Replacing the long-range repulsion in resorcinol by a short-range lower bound

The molecule is C₆H₆O₂, with the SMILES Oc1cccc(O)c1. Its eight heavy atoms, numbered in that order, have one π orbital each, and the eight bonds are 1–2–…–7, 2–8 and 6–8. The Hamiltonian is H = −t Σ hᵢⱼ + Σ εᵢnᵢ + U Σ nᵢ↑nᵢ↓ + Σ Vᵢⱼ(nᵢ − zᵢ)(nⱼ − zⱼ), where hᵢⱼ = Σσ (c†ᵢσ cⱼσ + h.c.) hops along a bond. Here t = 2.4 eV and U = 11.26 eV. The site energy εᵢ is −12 eV on oxygens 1 and 7, and 0 elsewhere. The core charge zᵢ is 2 on atoms 1 and 7, and 1 elsewhere. The geometry is idealized as flat, with bonds of 1.4 Å, regular rings and radial bonds from the rings. The last sum has each pair of atoms once. At r Å apart, Vᵢⱼ is Ohno's form U/√(1 + (Ur/14.4)²) rounded to 0.01 eV, which at the shortest distances gives 7.59 eV at 1.40 Å, 5.25 eV at 2.425 Å and 4.68 eV at 2.80 Å.

E₀ is the lowest energy of this finite Pariser–Parr–Pople model with 10 π electrons. How much of the repulsion can a short-range model keep, while staying below it as an operator?

Bounds are rounded outwards (lower ones down, upper ones up), and the uniform repulsion W is rounded down. Errors come from the printed numbers.

Up to one-body terms the repulsion is ½Σᵢⱼ Vᵢⱼnᵢnⱼ, with Vᵢᵢ = U. Its rows for inequivalent atoms are:
atom 1: 11.26, 7.59, 5.25, 3.67, 3.28, 3.67, 2.87, 5.25
atom 2: 7.59, 11.26, 7.59, 5.25, 4.68, 5.25, 3.67, 7.59
atom 3: 5.25, 7.59, 11.26, 7.59, 5.25, 4.68, 3.28, 5.25
atom 4: 3.67, 5.25, 7.59, 11.26, 7.59, 5.25, 3.67, 4.68
atom 8: 5.25, 7.59, 5.25, 4.68, 5.25, 7.59, 5.25, 11.26

Put xᵢ = nᵢ − ρᵢ, with ρ = (1.89, 0.97, 1.09, 0.98, 1.09, 0.97, 1.89, 1.12) rounded from the symmetry-averaged density of H's numerical ground state, so that Σxᵢ = 0; all eigenvalues below are on such neutral vectors. If V − W is positive semidefinite on them, dropping ½x·(V − W)x can only lower the energy. This is Onsager's argument, and it leaves the repulsion W and a one-body potential. The simpler model's ground state, tried in the full H, also gives an upper bound. A uniform on-site W can be as large as V's least eigenvalue, 1.814 eV, whose charge pattern is (0.09, −0.47, 0.36, −0.36, 0.36, −0.47, 0.09, 0.39). With W = 1.81 eV, the dropped term's mean in H's numerical ground state is spread over V's eigenvectors as follows.

eigenvalue v | ⟨x²⟩ along it | ½(v − 1.81)⟨x²⟩
1.814 | 0.8562 | 0.002
2.503 | 0.4958 | 0.172
2.955 | 0.5420 | 0.310
4.987 | 0.2586 | 0.411
5.614 | 0.1999 | 0.380
10.184 | 0.1663 | 0.696
12.920 | 0.1243 | 0.690

A small semidefinite program then chooses, for each of three ranges, a W that is positive semidefinite on neutral vectors and makes that mean nearly least, and V − W ⪰ 0 is checked exactly after rounding. The table has one entry of each symmetry class where some W isn't 0.

atom or pair | V | W on-site | W up to one bond | W up to two bonds
1 | 11.26 | 5.49 | 5.88 | 8.38
2 | 11.26 | 0.65 | 4.32 | 6.24
3 | 11.26 | 3.06 | 4.45 | 6.89
4 | 11.26 | 0.77 | 4.88 | 6.11
8 | 11.26 | 3.13 | 4.50 | 7.01
1–2 | 7.59 | 0 | 1.87 | 3.92
2–3 | 7.59 | 0 | 1.29 | 2.91
2–8 | 7.59 | 0 | 1.37 | 2.97
3–4 | 7.59 | 0 | 1.52 | 2.84
1–3 | 5.25 | 0 | 0 | 1.97
1–8 | 5.25 | 0 | 0 | 1.92
2–4 | 5.25 | 0 | 0 | 0.18
2–6 | 5.25 | 0 | 0 | 0.24
3–5 | 5.25 | 0 | 0 | 0.89
3–8 | 5.25 | 0 | 0 | 0.96

Each interacting model's energy is certified by Cholesky factorization in every spin sector, in about 3.1 s. The best determinant found gives −40.351 eV, which is 0.774 eV above the last row's upper bound. Errors are measured from that bound, as shares of this correlation energy.

W | largest eigenvalue of V − W | dropped term's mean in H's state | Σ⟨nᵢ↑nᵢ↓⟩ in the simpler model | E₀ ≥ | E₀ ≤ | lower bound's error
none (Hartree) | 12.92 | 5.054 | 3.32 | −47.085 | −39.976 | 770%
uniform on-site | 11.11 | 2.661 | 3.22 | −44.202 | −40.593 | 398%
on-site | 9.99 | 2.244 | 3.25 | −43.697 | −40.707 | 332%
up to one bond | 5.75 | 0.827 | 3.17 | −42.004 | −41.065 | 114%
up to two bonds | 0.91 | 0.070 | 3.13 | −41.198 | −41.123 | 9.4%
all of V | 0.00 | 0.000 | 3.14 | −41.126 | −41.125 | –

Cutting V off in the fluctuations x, while keeping the one-body potential, isn't safe. Taking U alone or U and the bonds' Vᵢⱼ as W leaves least eigenvalues of −9.45 and −10.19 eV in V − W, and gives energies of about −34.186 and −44.288 eV, the first of which is above E₀.